Keeping one direction of a positive remainder for a Coulomb-plus-linear potential in three dimensions

(a) A particle in three dimensions has H = −∇² + V with V = r/2 − 1/r (ħ²/2m = 1). E₀ is its lowest energy with angular momentum ℓ = 3. Compare V with a solvable potential, then improve that bound by the Cauchy–Schwarz inequality.
(b) As in (a), with V = r/2 − 4/r.
(c) As in (a), with V = r/2 − 6/r.

Bounds are rounded outwards (lower ones down, upper ones up). Percentages come from the rounded numbers as printed.

(a) Writing ψ = r³Yf(r), with Y a spherical harmonic, makes f a radial function in 9 dimensions, with ∇²f = f″ + 8f′/r and weight r⁸.

With the Coulomb potential V₀ = −8/r, H₀ has levels eₙ = −16/(n + 4)². It has φ = e^(−r) at energy e₀ = −1 and a gap Δ = 9/25 above it. The remainder P = V − V₀ − 11/3 is nonnegative,
  r(V − V₀ − 11/3) = r²/2 − 11r/3 + 7 = (1/2)(r − 11/3)² + 5/18 ≥ 0
and dropping it gives E₀ ≥ −1 + 11/3 = 8/3.

Keep instead P ≥ |Pφ⟩⟨Pφ|/⟨P⟩ and H₀ ≥ e₀ + Δ(1 − |φ⟩⟨φ|). Their sum exceeds e₀ by at least the lower eigenvalue δ of a 2 × 2 matrix on the span of φ and Pφ, with trace Δ + ⟨P²⟩/⟨P⟩ and determinant Δ⟨P⟩. Averaging over the normalized φ², ⟨rⁿ⁺¹⟩/⟨rⁿ⟩ = (n + 9)/2, so ⟨1/r²⟩ = 1/14, ⟨1/r⟩ = 1/4, ⟨r⟩ = 9/2 and ⟨r²⟩ = 45/2. Then
  ⟨P⟩ = ⟨r/2 − 11/3 + 7/r⟩ = 9/4 − 11/3 + 7/4 = 1/3
  ⟨P²⟩ = ⟨r²/4 − 11r/3 + 184/9 − 154/(3r) + 49/r²⟩ = 45/8 − 33/2 + 184/9 − 77/6 + 7/2 = 17/72
  trace = 9/25 + (17/72)/(1/3) = 641/600 and determinant = 3/25
so E₀ ≥ 8/3 + δ = 8/3 + 641/1200 − √((641/1200)² − 3/25) > 2.794. From above, φ itself gives E₀ ≤ 8/3 + 1/3 = 3.

Take f = (1 + r)φ with φ = r³ e^(−2r), so that f′/φ = −2r + 2 + 3/r. Averaging over the normalized φ², ⟨rⁿ⁺¹⟩/⟨rⁿ⟩ = (n + 15)/4, so ⟨1/r²⟩ = 8/91, ⟨1/r⟩ = 2/7, ⟨r⟩ = 15/4, ⟨r²⟩ = 15 and ⟨r³⟩ = 255/4. Then
  norm = ⟨r² + 2r + 1⟩ = 15 + 15/2 + 1 = 47/2
  kinetic = ⟨4r² − 8r − 8 + 12/r + 9/r²⟩ = 60 − 30 − 8 + 24/7 + 72/91 = 2386/91
  potential = ⟨r³/2 + r² − r/2 − 2 − 1/r⟩ = 255/8 + 15 − 15/8 − 2 − 2/7 = 299/7
and E₀ ≤ (2386/91 + 299/7)/(47/2) = 12546/4277 < 2.934.

So 2.794 ≤ E₀ ≤ 2.934, a gap of 12% of the kinetic energy (1.15). Numerically (uncertified) E₀ ≈ 2.9234. On the same scale the lower bounds 2.666 and 2.794 miss it by 22% and 11%, and the upper bounds 3.000 and 2.934 by 6.7% and 0.92%. The projection recovers 50% of what dropping P lost.

(b) With the Coulomb potential V₀ = −10/r, H₀ has levels eₙ = −25/(n + 4)². It has φ = e^(−5r/4) at energy e₀ = −25/16 and a gap Δ = 9/16 above it. The remainder P = V − V₀ − 24/7 is nonnegative,
  r(V − V₀ − 24/7) = r²/2 − 24r/7 + 6 = (1/2)(r − 24/7)² + 6/49 ≥ 0
and dropping it gives E₀ ≥ −25/16 + 24/7 = 209/112.

Averaging over the normalized φ², ⟨rⁿ⁺¹⟩/⟨rⁿ⟩ = 2(n + 9)/5, so ⟨1/r²⟩ = 25/224, ⟨1/r⟩ = 5/16, ⟨r⟩ = 18/5 and ⟨r²⟩ = 72/5. Then
  ⟨P⟩ = ⟨r/2 − 24/7 + 6/r⟩ = 9/5 − 24/7 + 15/8 = 69/280
  ⟨P²⟩ = ⟨r²/4 − 24r/7 + 870/49 − 288/(7r) + 36/r²⟩ = 18/5 − 432/35 + 870/49 − 90/7 + 225/56 = 339/1960
  trace = 9/16 + (339/1960)/(69/280) = 3257/2576 and determinant = 621/4480
so E₀ ≥ 209/112 + δ = 209/112 + 3257/5152 − √((3257/5152)² − 621/4480) > 1.987. From above, φ itself gives E₀ ≤ 209/112 + 69/280 = 169/80 < 2.113.

Take f = (1 + r/2)φ with φ = r² e^(−2r), so that f′/φ = −r − 1/2 + 2/r. Averaging over the normalized φ², ⟨rⁿ⁺¹⟩/⟨rⁿ⟩ = (n + 13)/4, so ⟨1/r²⟩ = 4/33, ⟨1/r⟩ = 1/3, ⟨r⟩ = 13/4, ⟨r²⟩ = 91/8 and ⟨r³⟩ = 1365/32. Then
  norm = ⟨r²/4 + r + 1⟩ = 91/32 + 13/4 + 1 = 227/32
  kinetic = ⟨r² + r − 15/4 − 2/r + 4/r²⟩ = 91/8 + 13/4 − 15/4 − 2/3 + 16/33 = 941/88
  potential = ⟨r³/8 + r²/2 − r/2 − 4 − 4/r⟩ = 1365/256 + 91/16 − 13/8 − 4 − 4/3 = 3119/768
and E₀ ≤ (941/88 + 3119/768)/(227/32) < 2.080.

So 1.987 ≤ E₀ ≤ 2.080, a gap of 6.2% of the kinetic energy (1.50). Numerically (uncertified) E₀ ≈ 2.0740. On the same scale the lower bounds 1.866 and 1.987 miss it by 14% and 5.8%, and the upper bounds 2.113 and 2.080 by 2.6% and 0.40%. The projection recovers 58% of what dropping P lost.

(c) With the Coulomb potential V₀ = −10/r, H₀ has levels eₙ = −25/(n + 4)². It has φ = e^(−5r/4) at energy e₀ = −25/16 and a gap Δ = 9/16 above it. The remainder P = V − V₀ − 14/5 is nonnegative,
  r(V − V₀ − 14/5) = r²/2 − 14r/5 + 4 = (1/2)(r − 14/5)² + 2/25 ≥ 0
and dropping it gives E₀ ≥ −25/16 + 14/5 = 99/80.

Averaging over the normalized φ², ⟨rⁿ⁺¹⟩/⟨rⁿ⟩ = 2(n + 9)/5, so ⟨1/r²⟩ = 25/224, ⟨1/r⟩ = 5/16, ⟨r⟩ = 18/5 and ⟨r²⟩ = 72/5. Then
  ⟨P⟩ = ⟨r/2 − 14/5 + 4/r⟩ = 9/5 − 14/5 + 5/4 = 1/4
  ⟨P²⟩ = ⟨r²/4 − 14r/5 + 296/25 − 112/(5r) + 16/r²⟩ = 18/5 − 252/25 + 296/25 − 7 + 25/14 = 51/350
  trace = 9/16 + (51/350)/(1/4) = 3207/2800 and determinant = 9/64
so E₀ ≥ 99/80 + δ = 99/80 + 3207/5600 − √((3207/5600)² − 9/64) > 1.3773. From above, φ itself gives E₀ ≤ 99/80 + 1/4 = 119/80 = 1.4875.

Take f = φ = r² e^(−2r), so that f′/φ = 2/r − 2. Averaging over the normalized φ², ⟨rⁿ⁺¹⟩/⟨rⁿ⟩ = (n + 13)/4, so ⟨1/r²⟩ = 4/33, ⟨1/r⟩ = 1/3 and ⟨r⟩ = 13/4. Then
  kinetic = ⟨4 − 8/r + 4/r²⟩ = 4 − 8/3 + 16/33 = 20/11
  potential = ⟨r/2 − 6/r⟩ = 13/8 − 2 = −3/8
and E₀ ≤ 20/11 − 3/8 = 127/88 < 1.4432.

So 1.3773 ≤ E₀ ≤ 1.4432, a gap of 3.6% of the kinetic energy (1.82). Numerically (uncertified) E₀ ≈ 1.43572. On the same scale the lower bounds 1.2375 and 1.3773 miss it by 11% and 3.2%, and the upper bounds 1.4875 and 1.4432 by 2.8% and 0.41%. The projection recovers 71% of what dropping P lost.